Temple's inequality for a quartic single well

(a) A particle on the line has H = −d²/dx² + V with V = x⁴/2 + x² + x/4 (ħ²/2m = 1). E₀ is its lowest energy. Enclose E₀ from the mean and variance of H in simple states, with a proved bound on the next level.
(b) As in (a), with V = x⁴ + x² + x/4.
(c) As in (a), with V = 4x⁴ + x² + x/4.

Bounds are rounded outwards (lower ones down, upper ones up), ρ is rounded down, and energy variances are rounded up. Gaps and percentages come from the rounded numbers as printed.

(a) Let E₁ be the next level. The harmonic potential V₀ = 16x²/9 + 16x/45 has levels eₙ = (4/3)(2n + 1) − 4/225. Since
  V − V₀ + 2/5 = x⁴/2 − 7x²/9 − 19x/180 + 2/5 = (1/2)(x² − 5/6)² + (19/360)(x − 1)² + x²/360 ≥ 0
min–max gives E₁ ≥ 896/225 − 2/5 = 806/225.

If E₁ ≥ ρ, then (H − E₀)(H − ρ) ≥ 0, so a state of mean energy η < ρ and variance σ² gives Temple's bounds η − σ²/(ρ − η) ≤ E₀ ≤ η. Take ρ = 57/16.

For ψ = φ = e^(−3x²/4), (H − 1)ψ = (x⁴/2 − 5x²/4 + x/4 + 1/2)φ. Averaging over the normalized φ², x is Gaussian with mean 0 and variance 1/3, so ⟨x⟩ = 0, ⟨x²⟩ = 1/3, ⟨x³⟩ = 0, ⟨x⁴⟩ = 1/3, ⟨x⁵⟩ = 0, ⟨x⁶⟩ = 5/9 and ⟨x⁸⟩ = 35/27. Then
  (ψ, (H − 1)ψ) = ⟨x⁴/2 − 5x²/4 + x/4 + 1/2⟩ = 1/6 − 5/12 + 1/2 = 1/4
  ‖(H − 1)ψ‖² = ⟨x⁸/4 − 5x⁶/4 + x⁵/4 + 33x⁴/16 − 5x³/8 − 19x²/16 + x/4 + 1/4⟩ = 35/108 − 25/36 + 11/16 − 19/48 + 1/4 = 37/216
so η = 1 + 1/4 = 5/4 and σ² = 37/216 − (1/4)² = 47/432. Thus E₀ ≥ 5/4 − (47/432)/(57/16 − 5/4) = 4807/3996 > 1.202.

So 1.202 ≤ E₀ ≤ 1.250, a gap of 3.8% of the zero-point energy (1.25). Numerically (uncertified) E₀ ≈ 1.2340. On the same scale the lower bound misses it by 2.6%, and the upper by 1.3%. Weinstein's η − σ, which is first order in σ, gives only E₀ ≥ 0.920 for this state.

(b) The harmonic potential V₀ = 25x²/9 + 10x/27 has levels eₙ = (5/3)(2n + 1) − 1/81. Since
  V − V₀ + 229/216 = x⁴ − 16x²/9 − 13x/108 + 229/216 = (x − 1)²[(x + 1)² + 13/216] + 35x²/216 ≥ 0
min–max gives E₁ ≥ 404/81 − 229/216 = 2545/648.

Take ρ = 31/8.

For ψ = φ = e^(−5x²/6), (H − 1)ψ = (x⁴ − 16x²/9 + x/4 + 2/3)φ. Averaging over the normalized φ², x is Gaussian with mean 0 and variance 3/10, so ⟨x⟩ = 0, ⟨x²⟩ = 3/10, ⟨x³⟩ = 0, ⟨x⁴⟩ = 27/100, ⟨x⁵⟩ = 0, ⟨x⁶⟩ = 81/200 and ⟨x⁸⟩ = 1701/2000. Then
  (ψ, (H − 1)ψ) = ⟨x⁴ − 16x²/9 + x/4 + 2/3⟩ = 27/100 − 8/15 + 2/3 = 121/300
  ‖(H − 1)ψ‖² = ⟨x⁸ − 32x⁶/9 + x⁵/2 + 364x⁴/81 − 8x³/9 − 997x²/432 + x/3 + 4/9⟩ = 1701/2000 − 36/25 + 91/75 − 997/1440 + 4/9 = 4511/12000
so η = 1 + 121/300 = 421/300 and σ² = 4511/12000 − (121/300)² < 0.214. Thus E₀ ≥ 421/300 − 0.214/(31/8 − 421/300) > 1.316.

So 1.316 ≤ E₀ ≤ 1.404, a gap of 6.3% of the zero-point energy (1.40). Numerically (uncertified) E₀ ≈ 1.3865. On the same scale the lower bound misses it by 5.0%, and the upper by 1.3%. Weinstein's η − σ, which is first order in σ, gives only E₀ ≥ 0.940 for this state.

(c) The harmonic potential V₀ = 25x²/4 has levels eₙ = (5/2)(2n + 1). Since
  V − V₀ + 2 = 4x⁴ − 21x²/4 + x/4 + 2 = 4(x² − 2/3)² + (1/12)(x + 3/2)² + 5/144 ≥ 0
min–max gives E₁ ≥ 15/2 − 2 = 11/2.

Take ρ = 11/2.

For ψ = φ = e^(−5x²/4), (H − 2)ψ = (4x⁴ − 21x²/4 + x/4 + 1/2)φ. Averaging over the normalized φ², x is Gaussian with mean 0 and variance 1/5, so ⟨x⟩ = 0, ⟨x²⟩ = 1/5, ⟨x³⟩ = 0, ⟨x⁴⟩ = 3/25, ⟨x⁵⟩ = 0, ⟨x⁶⟩ = 3/25 and ⟨x⁸⟩ = 21/125. Then
  (ψ, (H − 2)ψ) = ⟨4x⁴ − 21x²/4 + x/4 + 1/2⟩ = 12/25 − 21/20 + 1/2 = −7/100
  ‖(H − 2)ψ‖² = ⟨16x⁸ − 42x⁶ + 2x⁵ + 505x⁴/16 − 21x³/8 − 83x²/16 + x/4 + 1/4⟩ = 336/125 − 126/25 + 303/80 − 83/80 + 1/4 = 81/125
so η = 2 − 7/100 = 193/100 and σ² = 81/125 − (7/100)² < 0.644. Thus E₀ ≥ 193/100 − 0.644/(11/2 − 193/100) = 8923/5100 > 1.749.

So 1.749 ≤ E₀ ≤ 1.930, a gap of 9.4% of the zero-point energy (1.92). Numerically (uncertified) E₀ ≈ 1.9003. On the same scale the lower bound misses it by 7.9%, and the upper by 1.5%. Weinstein's η − σ, which is first order in σ, gives only E₀ ≥ 1.127 for this state.